Electron capture from Li²⁺ (n = 3) into Si¹³⁺ (n = 10)

An electron in ℝ³ has H = −½Δ − 14/r_A − 3/r_B in atomic units, with A and B fixed R apart. In ξ = (r_A+r_B)/R and η = (r_B−r_A)/R, the level 11mσ of SiLi¹⁶⁺ has axial angular momentum m = 0, one node in ξ and 9 nodes in η, and 12nσ has one more in η (the names are those of the united atom). How close do their energies E come for 15 ≤ R ≤ 25?

Bounds are rounded outwards (lower ones down, upper ones up). Percentages and the tables' bounds on the gap come from the printed numbers.

A's n = 10 parabolic state with n₁ = 1, n₂ = 8 has E ≈ −49/50 − 3/R − 45/(2R²) − 149.2/R³, and B's n = 3 state with n₂ = 1 has E ≈ −1/2 − 14/R + 56/R³. To order 1/R these uncertified curves meet at 11/(12/25) = 22.9, and with all their terms at 19.4. Their combinations have 8 + 1 = 9 or 10 nodes in η.

With E = −2p²/R², 2r_Ar_B(H−E) is the sum of X = −∂(ξ²−1)∂ + p²(ξ²−1) − 17Rξ on ξ > 1 and Y = −∂(1−η²)∂ + p²(1−η²) − 11Rη on |η| < 1. Both levels use X's second eigenvalue α, with Y's tenth or eleventh β. Those never coincide, so 11mσ and 12nσ can't cross. As α + β grows with p and vanishes at a level, the level is above a trial energy exactly when α + β > 0 there. On Laguerre and Legendre series, X and Y are diagonal plus a sum of squares. Dropping the squares beyond a cut gives exact floors under α and β, and zeroing the coefficients beyond it gives ceilings.
At R = 19.8 and p = 15.45, 11mσ has α ≤ −275.8 and β ≤ 274.1, so α + β ≤ −1.7, and 12nσ has α ≥ −275.9 and β ≥ 276.9, so α + β ≥ 1. In Y, 238.7(1−η²) − 217.8η crests at η = −0.46 with the value 288.4, 14.3 above 11mσ's β ≈ 274.1, so the electron has to tunnel from B to A.

At 19.8, cuts at N Laguerre and L Legendre terms give:
N | L | 11mσ | 12nσ | apart by at least | time
3 | 16 | [−2.65, −1.17] | [−1.95, −1.06] | overlap | 20 ms
3 | 18 | [−1.94, −1.20] | [−1.85, −1.11] | overlap | 20 ms
4 | 20 | [−1.76, −1.21] | [−1.44, −1.16] | overlap | 20 ms
4 | 23 | [−1.252, −1.222] | [−1.219, −1.205] | 0.003 | 20 ms
4 | 26 | [−1.2308, −1.2270] | [−1.2147, −1.2098] | 0.0123 | 20 ms
5 | 29 | [−1.2275, −1.2273] | [−1.2103, −1.2101] | 0.017 | 20 ms

From 15 to 25 the two trade places. The last column has each one's probability (uncertified) of being on B's side of the crest in Y's potential.
R | 11mσ | 12nσ | gap ≤ | on B
15 | [−1.45, −1.44] | [−1.33, −1.32] | 0.13 | 0.72, 0.27
18 | [−1.298, −1.297] | [−1.255, −1.254] | 0.044 | 0.73, 0.26
19 | [−1.255, −1.254] | [−1.231, −1.230] | 0.025 | 0.59, 0.39
19.8 | [−1.22738, −1.22737] | [−1.21018, −1.21017] | 0.0173 | 0.27, 0.71
20.5 | [−1.211, −1.210] | [−1.189, −1.188] | 0.023 | 0.06, 0.92
22 | [−1.186, −1.185] | [−1.141, −1.140] | 0.046 | <0.01, 0.98
25 | [−1.150, −1.149] | [−1.063, −1.062] | 0.088 | <0.01, >0.99

A table says nothing between its rows, but the product RE falls as R grows, by the virial theorem. So on a stretch [x, y] the gap is at least (y × 12nσ's floor at y − x × 11mσ's ceiling at x)/y. For instance,
on [23.3, 25], (23.3×1.168 − 25×1.063)/25 ≥ 0.0255;
on [22.2, 23.3], (22.2×1.182 − 23.3×1.105)/23.3 ≥ 0.0211;
on [21.44, 22.2], (21.44×1.193 − 22.2×1.136)/22.2 ≥ 0.0161;
on [19.92, 20.1], (19.92×1.224 − 20.1×1.2012)/20.1 ≥ 0.0118;
on [19.75, 19.92], (19.75×1.2288 − 19.92×1.2067)/19.92 ≥ 0.0116;
on [19.58, 19.75], (19.58×1.234 − 19.75×1.2117)/19.75 ≥ 0.0116;
on [16.3, 17.53], (16.3×1.381 − 17.53×1.266)/17.53 ≥ 0.0181;
on [15, 16.3], (15×1.448 − 16.3×1.294)/16.3 ≥ 0.0385.
17 stretches prove a gap of at least 0.0100, 40 stretches (1.2 s) prove 0.0160, and 77 stretches (3.1 s) prove 0.0169. So the least gap is in [0.0169, 0.0173], which fixes it to 2.4%; its top end is 3.5% of Li²⁺'s n = 3 binding energy.

The slopes of the two series differ by 11/R² − 45/R³ − 616/R⁴ = 0.0183 at R = 19.8. With that, Landau–Zener theory (no bound) gives even odds of capture in one passage at the radial speed π(0.0173)²/(2 ln 2 × 0.0183) = 0.037.